A moment bootstrap for the site-dependent Hubbard model on the diamond chain with flux π at n = 1

Spin-½ electrons move on an infinite one-dimensional lattice with sites A, B and C in each cell. Each cell's bonds, with the far end's cell offset in brackets, are A–B, A–C, B–A(1), with t = 1; C–A(1), with t = −1. Coordination numbers are 4 for A, and 2 for B and C.

  H = −Σ_bonds t T_ij + Σ_sites (U/2) q_i²,

with T_ij = Σ_σ (c†_iσ c_jσ + h.c.) and q_i = n_i − 1. Here U = −2 on A; U = 12 on B and C. There is n = 1 electron per site, and e is the ground-state energy per site. Which families of operators raise the lower bound on e most?

Bounds on e are rounded outwards (lower ones down, upper ones up). Gaps and percentages come from the rounded bounds.

For any operators O_a, the matrix ⟨O_a† O_b⟩ is positive semidefinite. The expectation values (moments) of a ground state averaged over the symmetries of H, particle–hole included, obey this. So the least energy of all symmetric moments that do, and that have the given density, is a lower bound, which a sum of squares certifies. Symmetries may change signs of c, so within a type a hopping on a bond of opposite t counts with a minus sign. Sites are named by position, so B1 is site B of cell 1. The equations of motion
  [c↑(A1), H] = −[c↑(B0) + c↑(B1) + c↑(C1)] + c↑(C0) − 2(n↓(A1) − ½) c↑(A1),
  [c↑(B0), H] = −[c↑(A0) + c↑(A1)] + 12(n↓(B0) − ½) c↑(B0)
suggest which O to try.

Positive density matrices on single bonds, kept throughout, give e ≥ −1.4028. At that optimum the amplitudes g = ⟨c†_i↑ c_j↑⟩ around site A have Σg² = 4 × 0.412² ≈ 0.679, above Pauli's limit ⟨n↑⟩(1 − ⟨n↑⟩) = 0.500 × 0.500 ≈ 0.250. Operators are taken from windows: those of radius 0 to 6, counted in bonds, around the site A0 hold 1, 5, 7, 11, 13, 17 and 19 sites. Taking as O every c_i and c†_i in the largest window gives −1.1003. That optimum has Σg² = 4 × 0.250² ≈ 0.250. The site is empty, spin up, spin down or doubly occupied with probabilities 0.136, 0.364, 0.364 and 0.136, for which Cauchy–Schwarz allows 0.364(√0.136 + √0.136)² ≈ 0.198, so no state has these moments. Adding b_iσ = (2n_i,−σ − 1)c_iσ gives −0.8505.

Upper bounds come from trial states. Uncorrelated sites, filled at random so as to minimize just the on-site terms, have energy −1/3. A Hartree–Fock state in a doubled cell (local spins up to 0.47, hardly any net spin, densities that differ by up to 1.58 on equivalent sites) gives e ≤ −0.5566. Matrix-product states of bond dimension 16 and 40 give e ≤ −0.6682 and −0.6688, the last with Sᶻ = 1/2 per cell. A gap is the distance from a lower bound to −0.6688, relative to the energy −1/3 + 0.6688 ≈ 0.3355 gained over the uncorrelated sites.

Each round now tries every remaining family and keeps the best. One-site operators fill the window of radius 4, and the others that of radius 3, which has 12 bonds. Here a pair i, j is a bond; a triple i, j, k is any three connected sites; l is two bonds from i; S is the spin. Adjoints and all spin components are included. The 4-site ρ is the density matrix of the sites A0 B0 C0 A1. A ground state also has ⟨[H, O]⟩ = 0, which is tried for number-conserving O of low degree whose equation needs no new moments. Trials above a size limit were skipped. Each entry is the rise of the rounded lower bound, in percent of the distance 0.1817 from −0.8505 to the upper bound, and 0 stands for anything under 0.05.
family | new moments at first | round 1 | round 2 | round 3 | round 4 | round 5
{n_i, n_i², S_i, c†_i c_j} | 114 | 0.3 | 0.1 | 0.1 | 0 | 0.1
{c_i c_i, c_i c_j} | 44 | 0 | 0 | 0 | 0 | 0.1
q_i c_j | 69 | 0.8 | 0.6 | 0.7 | not tried | not tried
S_i c_j | 84 | 83.8 | kept | kept | kept | kept
c†_i c_j c_j | 69 | 3.7 | 0.6 | 0.4 | not tried | not tried
S_i S_j | 40 | 1.0 | 0.1 | 0 | 0 | 0
q_i q_j | 19 | 0 | 0 | 0 | 0 | 0
S_i b_j | 84 | 15.0 | 1.5 | 1.2 | kept | kept
q_i b_j | 69 | 0 | 0.3 | 0.3 | not tried | not tried
c†_i c_j c_k | 656 | 0 | 1.6 | kept | kept | kept
c_i c_j c_k | 99 | 0 | 0 | 0 | 0 | 0
c†_i c_l | 118 | 0 | 0 | 0 | 0 | 0
4-site ρ | 152 | 11.3 | 0.7 | 0.7 | 0.5 | kept
⟨[H, O]⟩ = 0 | 0 | 0 | 0 | 0.4 | 0.2 | 0.2
Once S_i c_j is in, the gain from c†_i c_j c_k grows from 0% to 1.6%. Most of what S_i b_j offered in round 1 is also supplied by S_i c_j. Most of what 4-site ρ offered in round 1 is also supplied by S_i c_j.

In the ladder each row adds to those above it. The last columns are some uncertified means at one optimum. Sums and limits use their unrounded values.
added | moments | largest matrix | seconds for this solve alone | lower bound | gap | q_i² on A | q_i² on B and C | T_ij | S_i·S_j | Σg² | its Cauchy–Schwarz limit
bonds only | 8 | 4 | <0.1 | −1.4028 | 219% | 0.217 | 0.217 | 1.648 | −0.587 | 0.679 | 0.170
c_i | 13 | 19 | <0.1 | −1.1003 | 129% | 0.272 | 0.081 | 1.000 | −0.543 | 0.250 | 0.198
b_i | 31 | 38 | <0.1 | −0.8505 | 54% | 0.631 | 0.101 | 0.784 | −0.222 | 0.154 | 0.233
S_i c_j | 115 | 62 | 0.1 | −0.6982 | 8.8% | 0.646 | 0.091 | 0.634 | −0.081 | 0.101 | 0.229
c†_i c_j c_k | 994 | 194 | 5 | −0.6953 | 7.9% | 0.625 | 0.091 | 0.637 | −0.105 | 0.101 | 0.234
S_i b_j | 1390 | 218 | 7 | −0.6932 | 7.3% | 0.623 | 0.090 | 0.634 | −0.096 | 0.100 | 0.235
4-site ρ | 1490 | 218 | 10 | −0.6923 | 7.0% | 0.620 | 0.090 | 0.633 | −0.096 | 0.100 | 0.236
⟨[H, O]⟩ = 0 | 1490 | 218 | 8 | −0.6919 | 6.9% | 0.611 | 0.088 | 0.630 | −0.101 | 0.099 | 0.238
A spin with four neighbours has Σ_j S_i·S_j ≥ −1.5. In the row 'b_i', site A holds a spin with probability 0.368, which allows −0.552, yet the sum is −0.886. The later rows respect this to 0.01 at that site.

From the bound −0.6919 after round 5, leaving out S_i c_j costs 0.0891; c_i costs 0.0516; b_i costs 0.0258; c†_i c_j c_k costs 0.0030; S_i b_j costs 0.0016; 4-site ρ costs 0.0009; ⟨[H, O]⟩ = 0 costs 0.0004.

The gap 0.0231 of the best bound splits among the terms of H by the difference of their uncertified means (each T as on the first bond of its type):
term | coefficient per site | mean in the bound | in the best trial state | part of the gap
q_i² on A | −1/3 | 0.6105 | 0.5136 | 0.032
q_i² on B and C | 4 | 0.0879 | 0.0947 | 0.027
T_ij | −4/3 | 0.6301 | 0.6574 | −0.036

Result: −0.6919 ≤ e ≤ −0.6688, a gap of 6.9%. The best mean-field energy found, −0.5566, is too high by 0.1122 to 0.1353.